Dicke model of 10 + 4 qubits

Qubits with Pauli matrices X, Y, Z form groups of N = 10 and 4, and Σₛ sums over group s. They couple to an untruncated mode through q = a + a† and yₛ = ΣₛXᵢ/√Nₛ. In units of a's quantum,
H = a†a + 0.25Σ₁Zᵢ + Σ₂Zᵢ + 0.4qy₁ + 0.3qy₂.
Enclose the ground energy E over all spin sectors, and ⟨q²⟩.

Bounds are rounded outwards (lower ones down, upper ones up), and product states' energies are rounded up. Gaps come from the printed numbers.

With |A|² = A†A, a†a = |a − a†|²/4 + q²/4 − 1/2, so the commuting coordinates x = (q, y₁, y₂) have the potential xᵀKx/4, with K = [1, 0.8, 0.6; 0.8, 0, 0; 0.6, 0, 0]. The qubits' splittings are Δ = 0.5, 2. If each group were an oscillator (Holstein–Primakoff), the squared frequencies would be the eigenvalues of diag(1, 0.5, 2)(K + diag(0, 0.5, 2)), so z³ − 5.25z² + 4.21z + 0.46 = 0 and z ≈ −0.0973, 1.12, 4.23. A negative root means that ⟨X⟩ = 0 is unstable at large N, so there is no estimate. A product state with ⟨X⟩ = 0.761, 0.329, and each mode in its best Gaussian state, gives E ≤ −6.744. Ritz's method on 1705 permutation-symmetric states about ⟨X⟩ = 0 gives E ≤ −6.850, a gain of C ≈ 0.106.

From below, subtract |A|²/4 for one operator A on each mode and each qubit, as if the ground state were a Gaussian in x.
For a: A = (a − a†) + 0.897q + 0.777y₁ + 0.221y₂. Its commutator leaves (0.897 − 1)/2 = −0.0515.
For a qubit of group 1: A = −icY + 0.881(X − y₁/√10) + (0.336q + 0.4y₁ − 0.036y₂)/√10. Its own X has the weight 0.881 + (0.4 − 0.881)/10 = 0.8329, so c = 0.5/0.8329 ≈ 0.60031 makes the commutator supply 0.25Z. In the sum over the group, Σ(X − y/√N)² = N − y² and its cross terms cancel, so the group costs 10(c² + 0.881²)/4 ≤ 2.842.
For a qubit of group 2: A = −icY + 1.46(X − y₂/√4) + (0.287q − 0.109y₁ + 1.442y₂)/√4. Its own X has the weight 1.46 + (1.442 − 1.46)/4 = 1.4555, so c = 2/1.4555 ≈ 1.3741, and the cost is 4(c² + 1.46²)/4 ≤ 4.02.
Let W's rows be the linear forms in x that end each A. What is left of K is
K + diag(0, 0.881², 1.46²) − WᵀW = [0.000126, −0.000086, 0.000005; −0.000086, 0.000551, −0.000139; 0.000005, −0.000139, 0.002099].
That is positive semidefinite, with the nonzero pivots 1.3e-4, 4.9e-4, 0.0021, so E ≥ −0.0515 − 2.842 − 4.02 = −6.9135.

With more digits, and with parts of W left out:
restriction | lower bound | gap/C | time
no x in the mode's A (adiabatic) | −7.245 | 3.7 | 10 ms
W diagonal | −7.914 | 10 | 10 ms
no q in the qubits' A | −7.004 | 1.5 | 10 ms
no y in the mode's A | −7.201 | 3.3 | 10 ms
no restriction | −6.911 | 0.58 | 10 ms

Re-optimized squares give H + 0.05q² ≥ −6.696 and H − 0.05q² ≥ −7.35. Subtracting E ≤ −6.85 and dividing shows 3.08 ≤ ⟨q²⟩ ≤ 10 in the ground state, where a's vacuum has 1.

With one thing changed, and C taken afresh in each row:
change | product state's ⟨X⟩ | its energy | oscillator estimate | E | gap/C
mode–qubit couplings × 0.25 | 0, 0 | −6.5000000 | −6.5087825 | [−6.5087677, −6.5087644] | 3.8e-4
× 0.5 | 0, 0 | −6.500000 | −6.538742 | [−6.538368, −6.538281] | 0.0023
× 0.75 | 0, 0 | −6.5000 | −6.6143 | [−6.6076, −6.6057] | 0.018
× 1.5 | 0.967, 0.749 | −9.581 | unstable | [−9.690, −9.614] | 2.3
× 2 | 0.991, 0.907 | −14.946 | unstable | [−15.023, −14.960] | 4.5
each N × 4 | 0.761, 0.329 | −26.979 | unstable | [−27.144, −27.058] | 1.1
each N × 20 | 0.761, 0.329 | −134.895 | unstable | [−135.060, −134.973] | 1.1